Bounds on ground-state correlations in the infinite-U Hubbard model on the frustrated diamond chain at n = 7/9

Spin-½ electrons move on an infinite one-dimensional lattice with sites A, B and C in each cell, and the operators c are projected so that no site is doubly occupied. Each cell's bonds, with the far end's cell offset in brackets, are of two types:
  α (sides): A–B, A–C, B–A(1), C–A(1), with t = 1
  β (short diagonals): B–C, with t = 0.8
Coordination numbers are 4 for A, and 3 for B and C.

  H = −Σ_bonds t T_ij,

with T_ij = Σ_σ (c†_iσ c_jσ + h.c.) and n_i = n_i↑ + n_i↓. There are n = 7/9 electrons per site, or 7/3 per cell, and e is the ground-state energy per site. What can be proved about ⟨S(B0)·S(C0)⟩ and ⟨T(A0,B0)⟩, with S_i the spin at i, and about other local means, in any ground state averaged over the translations and point symmetries of H? Sites are named by position, so B1 is site B of cell 1.

Bounds and proved ranges are rounded outwards (lower ends down, upper ends up), and a tiny safety margin can shift even round values. Percentages and ratios come from the printed numbers.

Averaging also over spin rotations changes none of the means bounded here. The state's expectation values (moments) have the given density, and obey four more kinds of constraint. Minimizing and maximizing a mean over all symmetric moments that do so is a semidefinite program, whose dual certifies the range.

Positivity: ⟨O†O⟩ ≥ 0 for every O on one bond, and for all linear combinations of the following. Operators are taken from windows: those of radius 0 to 5, counted in bonds, around the site B0 hold 1, 4, 8, 10, 14 and 16 sites. The largest supplies c_i. That of radius 2 supplies S_i; n_i; c†_i c_j; c_i c_j; ñ_i c_j; S_i c_j; S_i S_j. Here a pair i, j is a bond; ñ_i = n_i − 2/3. Adjoints and all spin components are included. Positivity is also imposed for all O on the sites A0 B0 C0 A1 B1. These involve 768 moments and give e ≥ −0.5992.

Energy: a ground state lies below every trial state. Uncorrelated sites, filled at random, have energy 0. A Fermi sea with one fixed spin direction on each site (a net spin of 0.39 per site) gives e ≤ −0.4387. Matrix-product states of bond dimension 16, 40 and 100 give e ≤ −0.5802, −0.5811 and −0.5812. So the moments' energy is held below −0.5812.

Stationarity: ⟨[H, O]⟩ = 0 for every number-conserving O. A search among O of low degree gave 13 independent equations with no new moments, raising the bound to −0.5989. An example follows. We write S_ij = ½ c†_i σ c_j + h.c. (σ being the Pauli matrices).
O = Σ_σ c†_iσ c_jσ − h.c., with i = B1, j = A1, gives after merging equivalent terms
  −2⟨n(A1)⟩ + 2⟨n(B1)⟩ − 0.8⟨T(A1,B1)⟩ + ⟨T(B1,C1)⟩ − ⟨T(A1,A2)⟩ + ⟨T(B0,B1)⟩ + ⟨T(C0,B1)⟩ − 0.5⟨n(A1) T(B1,C1)⟩ + 0.4⟨n(B1) T(A1,C1)⟩ + 2⟨S(A1)·S(B1,C1)⟩ − 1.6⟨S(B1)·S(A1,C1)⟩ + 0.5⟨n(B1) T(A1,A2)⟩ − 2⟨S(B1)·S(A1,A2)⟩ − 0.5⟨n(A1) T(B0,B1)⟩ + 2⟨S(A1)·S(B0,B1)⟩ − 0.5⟨n(A1) T(C0,B1)⟩ + 2⟨S(A1)·S(C0,B1)⟩ = 0.
Without stationarity, the moments found at the lowest and highest ⟨S(B0)·S(C0)⟩ make it 0.42 and −0.07.

Stability: the state is a ground state of H − μN for some chemical potential μ, so ⟨O†[H − μN, O]⟩ ≥ 0. This is imposed for linear combinations of one-site operators from the window of radius 2. Since μ is unknown, they have to conserve N. For Hermitian O it is the sum rule ⟨[O, [H, O]]⟩ ≥ 0:
  O = n(B0) gives 2⟨T(A0,B0)⟩ + 0.8⟨T(B0,C0)⟩ ≥ 0.

The table has the proved ranges as constraints are added, and then as some are weakened again.
constraints | ⟨S(B0)·S(C0)⟩ | ⟨T(A0,B0)⟩ | seconds
single bonds and energy | −0.673 to 0.225 | 0.3203 to 0.4715 | <0.1
positivity and energy | −0.527 to −0.225 | 0.3427 to 0.3903 | 6
+ stationarity | −0.483 to −0.236 | 0.3559 to 0.3876 | 6
+ stability | −0.483 to −0.236 | 0.3559 to 0.3876 | 6
all four, with the mean-field ceiling −0.4387 | −0.541 to 0.187 | 0.2272 to 0.4052 | 5
no energy ceiling | −0.610 to 0.228 | −0.0001 to 0.4052 | 4
no energy ceiling and no stability | −0.613 to 0.228 | −0.4048 to 0.4052 | 5
For ⟨S(B0)·S(C0)⟩, stationarity narrows the range by 18%. With no ceiling it is 3.4 times as wide. For ⟨T(A0,B0)⟩, stationarity narrows the range by 33%. With no ceiling it is 13 times as wide, and there stability cuts 50% of the range.

With all constraints, the proved ranges are these, beside uncertified values.
mean | bonds apart | proved range | best trial state | mean field
⟨n(A0)⟩ | 0 | 0.701 to 0.742 | 0.723 | 0.608
⟨n(B0)⟩ | 0 | 0.795 to 0.816 | 0.805 | 0.862
⟨T(A0,B0)⟩ | 1 | 0.3559 to 0.3876 | 0.3628 | 0.3841
⟨T(B0,C0)⟩ | 1 | 0.241 to 0.400 | 0.366 | −0.275
⟨T(A0,A1)⟩ | 2 | −0.349 to −0.131 | −0.200 | −0.313
⟨T(B0,C1)⟩ | 2 | −0.251 to 0.137 | −0.086 | −0.119
⟨S(B0)·S(C0)⟩ | 1 | −0.483 to −0.236 | −0.467 | 0.181
⟨S(A0)·S(B0)⟩ | 1 | −0.149 to −0.028 | −0.082 | 0.122
⟨S(B0)·S(C1)⟩ | 2 | −0.284 to 0.148 | 0.002 | 0.185
⟨S(A0)·S(A1)⟩ | 2 | −0.107 to 0.126 | 0.034 | 0.086
⟨n(A0) n(B0)⟩ | 1 | 0.532 to 0.560 | 0.548 | 0.488
⟨n(B0) n(C0)⟩ | 1 | 0.596 to 0.646 | 0.623 | 0.725
⟨n(A0) n(A1)⟩ | 2 | 0.457 to 0.537 | 0.508 | 0.346
⟨n(B0) n(B1)⟩ | 2 | 0.611 to 0.660 | 0.639 | 0.740

The sign of the spin correlation is antiferromagnetic for ⟨S(B0)·S(C0)⟩ and ⟨S(A0)·S(B0)⟩, and left open for ⟨S(B0)·S(C1)⟩ and ⟨S(A0)·S(A1)⟩. The ranges prove, for instance, ⟨n(B0)⟩ > ⟨n(A0)⟩, ⟨S(A0)·S(B0)⟩ > ⟨S(B0)·S(C0)⟩, ⟨n(B0) n(C0)⟩ > ⟨n(A0) n(B0)⟩ and ⟨n(B0) n(B1)⟩ > ⟨n(A0) n(A1)⟩. They exclude the mean-field value of 10 of these means. The energy itself is known to 3.0% of the 0.5812 gained over the uncorrelated sites: −0.5989 ≤ e ≤ −0.5812.